The size of the ground state of a hollow exponential well, from energies alone

In the continuum in three dimensions, H = −∇² + V(r) (ħ = 1, mass ½), with V(r) = −8r e^(−r). Without its wavefunction, bound the ground state's kinetic energy ⟨T⟩, ⟨r²⟩, ⟨1/r⟩, the probability P of r < 2, and the polarizability α, defined by the second-order shift −½αF² under a potential Fz. Each gap is relative to the middle of its interval.

Bounds are rounded outwards (lower ones down, upper ones up), and the least transition energy Δ is rounded down. Gaps and other percentages come from the printed numbers.

Validated node counts give −1.676662 < E < −1.6766619 for the ground state, and put the lowest p level above −0.8277642. So every dipole transition costs at least Δ = 0.848897. The Thomas–Reiche–Kuhn sum Σ(Eₙ − E)|⟨n|z|0⟩|² = 1 then gives ⟨r²⟩ ≤ 3/Δ ≤ 3.5340 and ⟨T⟩ ≥ 3Δ/4 ≥ 0.63667 (Bertlmann–Martin).

For any f, the ground-state energy E(δ) of H + δf is concave in δ, with slope ⟨f⟩ at 0. So ⟨f⟩ lies between (E(δ) − E)/δ and (E − E(−δ))/δ, which need only lower bounds on E(±δ) and the upper bound on E. A numerical wavefunction was used to choose the size of δ, but any δ gives valid bounds.

For f = T, which changes the mass:
δ | E(δ) above | lower | E(−δ) above | upper | gap
0.1 | −1.61387 | 0.627 | −1.74339 | 0.668 | 6.3%
0.02 | −1.6638044 | 0.6428 | −1.6896766 | 0.6508 | 1.2%
0.004 | −1.6740781 | 0.6459 | −1.6792523 | 0.6476 | 0.26%

For f = r², H − δf is unbounded below, which gives no upper bound:
δ | E(δ) above | lower
0.02 | −1.60858 | 3.40
0.004 | −1.6626919 | 3.492
0.0008 | −1.6738525 | 3.5117

For f = 1/r:
δ | E(δ) above | lower | E(−δ) above | upper | gap
0.1 | −1.60404 | 0.726 | −1.75072 | 0.741 | 2.0%
0.02 | −1.6620237 | 0.7319 | −1.6913573 | 0.7348 | 0.40%
0.004 | −1.6737298 | 0.73302 | −1.6795965 | 0.73365 | 0.086%

For P, f is 1 inside r = 2 and 0 outside:
δ | E(δ) above | lower | E(−δ) above | upper | gap
0.1 | −1.60952 | 0.671 | −1.74566 | 0.690 | 2.8%
0.02 | −1.6630810 | 0.6790 | −1.6903165 | 0.6828 | 0.56%
0.004 | −1.6739399 | 0.68050 | −1.6793871 | 0.68130 | 0.12%

From ⟨T⟩ ≤ 0.6476, Heisenberg's inequality gives ⟨r²⟩ ≥ 2.25/⟨T⟩ ≥ 3.4743, and its Coulomb version gives ⟨1/r⟩ ≤ √⟨T⟩ ≤ 0.80474. The first is exact for a Gaussian and the second for an exponential. At the uncertified true values, ⟨T⟩ ≈ 0.64677, ⟨r²⟩ ≈ 3.5168 and ⟨1/r⟩ ≈ 0.73334, these two inequalities miss by 1.1% and 9.7%, while the sum rule misses ⟨r²⟩ by 0.49% and ⟨T⟩ by 1.6%.

Altogether 3.5117 ≤ ⟨r²⟩ ≤ 3.534. Since α = 2Σ|⟨n|z|0⟩|²/(Eₙ − E), Cauchy–Schwarz with the sum rule gives α ≥ ⟨r²⟩²/4.5 ≥ 2.740 (Kirkwood), and replacing each denominator by Δ gives α ≤ 2⟨r²⟩/(3Δ) ≤ 2.776.

The same steps for other parameters, each with its own small δ:
- V = −2r e^(−r) has Δ = 0.14885 and 0.1116 ≤ ⟨T⟩ ≤ 0.207, so 10.86 ≤ ⟨r²⟩ ≤ 20.16, which miss the uncertified 12.221 by 11% and 65%. Concavity gives ⟨r²⟩ ≥ 12.15, so 32.8 ≤ α ≤ 90.3.
- V = −30r e^(−r) has Δ = 1.5614 and 1.171 ≤ ⟨T⟩ ≤ 1.26, so 1.785 ≤ ⟨r²⟩ ≤ 1.922, which miss the uncertified 1.8926 by 5.7% and 1.6%. Concavity gives ⟨r²⟩ ≥ 1.890, so 0.793 ≤ α ≤ 0.821.
- V = −100r e^(−r) has Δ = 1.9918 and 1.493 ≤ ⟨T⟩ ≤ 2.11, so 1.066 ≤ ⟨r²⟩ ≤ 1.507, which miss the uncertified 1.3973 by 24% and 7.9%. Concavity gives ⟨r²⟩ ≥ 1.396, so 0.433 ≤ α ≤ 0.505.